A strict-correlation bound on the ground state of three electrons hopping on 6 sites of a body-centred cubic lattice

A finite lattice model has three spin-polarized electrons, at most one per site. With coordinates in units of 1/√3, the sites are A (0,1,0), B (2,3,0), C (1,0,1), D (1,2,1), E (2,1,2), F (0,3,2). The softened Coulomb pair energy 120/√(r² + 1) is rounded to w = 85, 79, 63, 56 at squared distances r² = 1, 4/3, 8/3, 11/3. An attraction −w to E (−120 on the site itself) gives the rounded site energies v = A −63, B −63, C −85, D −85, E −120, F −63. With n_i counting the particles on site i, the Hamiltonian is Ĥ = T + Σ v_i n_i + W, where W is the total repulsion and T hops with amplitude −t = −30 along the bonds AC, AD, BD, CE, DE, DF. E₀ is its lowest eigenvalue.

Bounds are rounded outwards (lower ones down, upper ones up). Gaps come from the printed numbers.

The pair energies are
   B  C  D  E  F
A 63 85 85 63 63
B    56 85 63 63
C       79 85 56
D          85 85
E             63

Upper bounds. Without hopping, a best configuration (list of occupied sites) is BCE, with repulsion 56 + 63 + 85 = 204 and site energy −268, so E₀ ≤ −64. A trial vector from diagonalizing 20 states gives E₀ ≤ −136.467, with ⟨n⟩ = A 0.57, B 0.32, C 0.49, D 0.38, E 0.93, F 0.32 (rounding makes them total 3.01). Gaps are relative to the 72.467 that hopping gains.

Lower bounds. For any potential u, Ĥ = (T + Σ (v_i + u_i) n_i) + (W − Σ u_i n_i). The first part describes free fermions, and is at least the sum of its lowest filled levels, which are rounded down here. The second is classical, and is at least its minimum over the 20 configurations.
1. Take u = 0. The filled levels sum to −159.655 − 108.264 − 89.387 = −357.306. The classical minimum is 175, at BCF. So E₀ ≥ −182.306 (gap 63%).
2. Take u = −v, which leaves bare hopping. The filled levels sum to −68.648 − 26.221 + 0.000 = −94.869. The classical minimum is 204 − 268 = −64, at BCE (tied with CEF). So E₀ ≥ −158.869 (gap 31%).
3. Take the mean field of the trial occupations, Σ_{j≠i} w_ij ⟨n_j⟩, rounded and shifted: u = (23, 24, 43, 71, 0, 24). The filled levels sum to −140.929 − 74.053 − 59.672 = −274.654. The classical minimum is 220 − 138 = 82, at BCD (tied with CDF). So E₀ ≥ −192.654 (gap 78%).
4. Maximize over u, which is Kohn–Sham theory with the strictly correlated functional, and round: u = (19.9, 0, 34.9, 44, 29, 0). The filled levels sum to −128.890 − 86.635 − 63.041 = −278.566. The classical minimum is 189 − 48.9 = 140.1, at ABE (tied with ADE, AEF, BCE, BCF and CEF). So E₀ ≥ −138.466 (gap 2.8%).

Before u is rounded, mixtures of the free ground states and of the classical minima share one density, A 0.55, B 0.39, C 0.45, D 0.39, E 0.89, F 0.33 (uncertified). The gap of 1.999 has two sources: the trial vector lies 0.262 above step 4's sum of levels and 1.737 above its classical minimum. Eight of the vector's likeliest configurations are
configuration | repulsion W | Σu | W − Σu above its minimum | probability
ADE | 85 + 63 + 85 = 233 | 92.9 | 0 | 0.159
ABE | 63 + 63 + 63 = 189 | 48.9 | 0 | 0.158
AEF | 63 + 63 + 63 = 189 | 48.9 | 0 | 0.158
CDE | 79 + 85 + 85 = 249 | 107.9 | 1 | 0.158
BCE | 56 + 63 + 85 = 204 | 63.9 | 0 | 0.123
CEF | 85 + 56 + 63 = 204 | 63.9 | 0 | 0.123
ACE | 85 + 63 + 85 = 233 | 83.8 | 9.1 | 0.027
ACD | 85 + 85 + 79 = 249 | 98.8 | 10.1 | 0.025

Changing the hopping, with u optimized anew and each gap relative to that hopping's gain:
t | E₀ ≥, with u = 0 | E₀ ≥, best u | E₀ ≤ | gap
2 | −115.8 | −64.9886 | −64.9613 | 2.8%
5 | −119.2 | −69.495 | −69.238 | 4.9%
15 | −140.6 | −94.61 | −93.27 | 4.6%
30 | −182.4 | −138.466 | −136.467 | 2.8%
50 | −242.5 | −199.35 | −197.18 | 1.6%
200 | −712.8 | −669.63 | −667.63 | 0.33%